The one-dimensional soft-Coulomb model of [He–He–He–H]³⁺

Four electrons on a continuous line repel by w(r) = 1/√(r² + 1), in atomic units. Fixed nuclei of charges 2, 2, 2 and 1 at x = −4.25, −1.75, 1.25 and 4.25 attract each with v(x) = −2/√((x + 4.25)² + 1) − 2/√((x + 1.75)² + 1) − 2/√((x − 1.25)² + 1) − 1/√((x − 4.25)² + 1). E is the lowest singlet, and E′ the lowest triplet. Nuclear repulsion is not included.

Bounds, including those on v and orbital energies, are rounded outwards (lower ones down, upper ones up). Gaps come from the printed numbers.

Cutting the line at ±11 with Neumann conditions can only lower E, and v ≥ −0.737 outside. With one, two, three or four electrons out there, their repulsion dropped and the rest bounded as below, the energy is at least −7.935 − 0.737 = −8.672, −5.794 − 2 × 0.737 = −7.268, −3.168 − 3 × 0.737 = −5.379 or −4 × 0.737 = −2.948. So a lower bound for |x| < 11 holds on the whole line, up to −8.672.

At the nuclei, v(−4.25) = −2 − 2/√7.25 − 2/√31.25 − 1/√73.25 = −3.217, v(−1.75) = −2/√7.25 − 2 − 2/√10 − 1/√37 = −3.540, v(1.25) = −2/√31.25 − 2/√10 − 2 − 1/√10 = −3.306 and v(4.25) = −2/√73.25 − 2/√37 − 2/√10 − 1 = −2.195. Inside the cuts, orbitals 1 to 5 have energies of at least −3.168, −2.879, −2.634, −2.186, −1.904. Dropping w gives E ≥ −2 × 3.168 − 2 × 2.879 = −12.094.

A preliminary trial state gives E ≤ −9.57. Bazley's inequality w ≥ P[P(w + c)⁻¹P]⁻¹P − c holds for any projection P and shift c > 0. If P keeps the orbital products with energy under the cutoff −9.57 + 6c, all others stay at or above −9.57, and a finite matrix gives the bound. Projected singly, the pairs in the orbitals (1,1,2,2), even or odd under exchange, would trade means for harmonic means:
pair | number | ⟨w⟩ | 1/⟨1/(w + 0.1)⟩ − 0.1
(1,1) even | 1 | 0.653 | 0.565
(1,2) odd | 3 | 0.445 − 0.099 ≈ 0.346 | 0.310
(1,2) even | 1 | 0.445 + 0.099 ≈ 0.544 | 0.451
(2,2) even | 1 | 0.535 | 0.392
First order is about −12.094 + 0.653 + 3 × 0.346 + 0.544 + 0.535 ≈ −9.324. The cutoff −8.97 keeps 163 singlets and gives −9.588. The best trial state's main configurations in the first eight orbitals have these uncertified weights.
orbitals | energy | in that matrix's lowest state | in the best trial state
(1,1,2,2) | −2 × 3.168 − 2 × 2.879 = −12.094 | 0.6881 | 0.6843
(1,2,2,3) | −3.168 − 2 × 2.879 − 2.634 = −11.560 | 0.1434 | 0.1430
(1,1,2,4) | −2 × 3.168 − 2.879 − 2.186 = −11.401 | 0.1051 | 0.1057
(1,1,3,3) | −2 × 3.168 − 2 × 2.634 = −11.604 | 0.0210 | 0.0212
(1,2,2,5) | −3.168 − 2 × 2.879 − 1.904 = −10.830 | 0.0068 | 0.0070
(1,2,3,3) | −3.168 − 2.879 − 2 × 2.634 = −11.315 | 0.0044 | 0.0045
(1,1,2,5) | −2 × 3.168 − 2.879 − 1.904 = −11.119 | 0.0041 | 0.0044
all others | – | 0.0271 | 0.0299

Rayleigh–Ritz with walls at ±11 gives upper bounds, and gaps are relative to w's effect, 2.51.
c | cutoff | Neumann states | lower | upper | gap | time
0.1 | −8.97 | 163 | −9.5876 | −9.5797 | 0.31% | 0.14 s
0.3 | −7.77 | 485 | −9.5834 | −9.5807 | 0.11% | 0.35 s
0.5 | −6.57 | 1230 | −9.5821 | −9.5810 | 0.044% | 1.4 s
So −9.5821 ≤ E ≤ −9.5810. Removing electrons in turn (the least spin is lowest, by Lieb–Mattis) leaves [He–He–He–H]⁴⁺ in [−7.93460, −7.93416], costing 1.64640 to 1.64794, then [He–He–He–H]⁵⁺ in [−5.79315, −5.79314], costing 2.14101 to 2.14146, then [He–He–He–H]⁶⁺ in [−3.16701, −3.16700], costing 2.62613 to 2.62615.

The same method encloses the other state.
state | bound without w (inside the cuts) | main orbitals and weight | lower | upper | minus E
lowest triplet | −11.849 | (1,1,2,3), 74% | −9.4245 | −9.4217 | [0.1565, 0.1604]

Moving the four nuclei gives:
spacings | nuclear repulsion | that plus E | E′ − E
1.5, 2, 2 | 6.8438 | [−4.6598, −4.6580] | [0.3313, 0.3374]
2, 2.5, 2.5 | 5.5600 | [−4.8798, −4.8766] | [0.2376, 0.2442]
2.5, 3, 3 | 4.66095 | [−4.9212, −4.9200] | [0.1565, 0.1604]
3, 3.5, 3.5 | 4.0033 | [−4.9089, −4.9066] | [0.0825, 0.0892]
4, 4.5, 4.5 | 3.1133 | [−4.8936, −4.8894] | [0.0077, 0.0178]
So along this path the total has a local minimum between (2, 2.5, 2.5) and (3, 3.5, 3.5).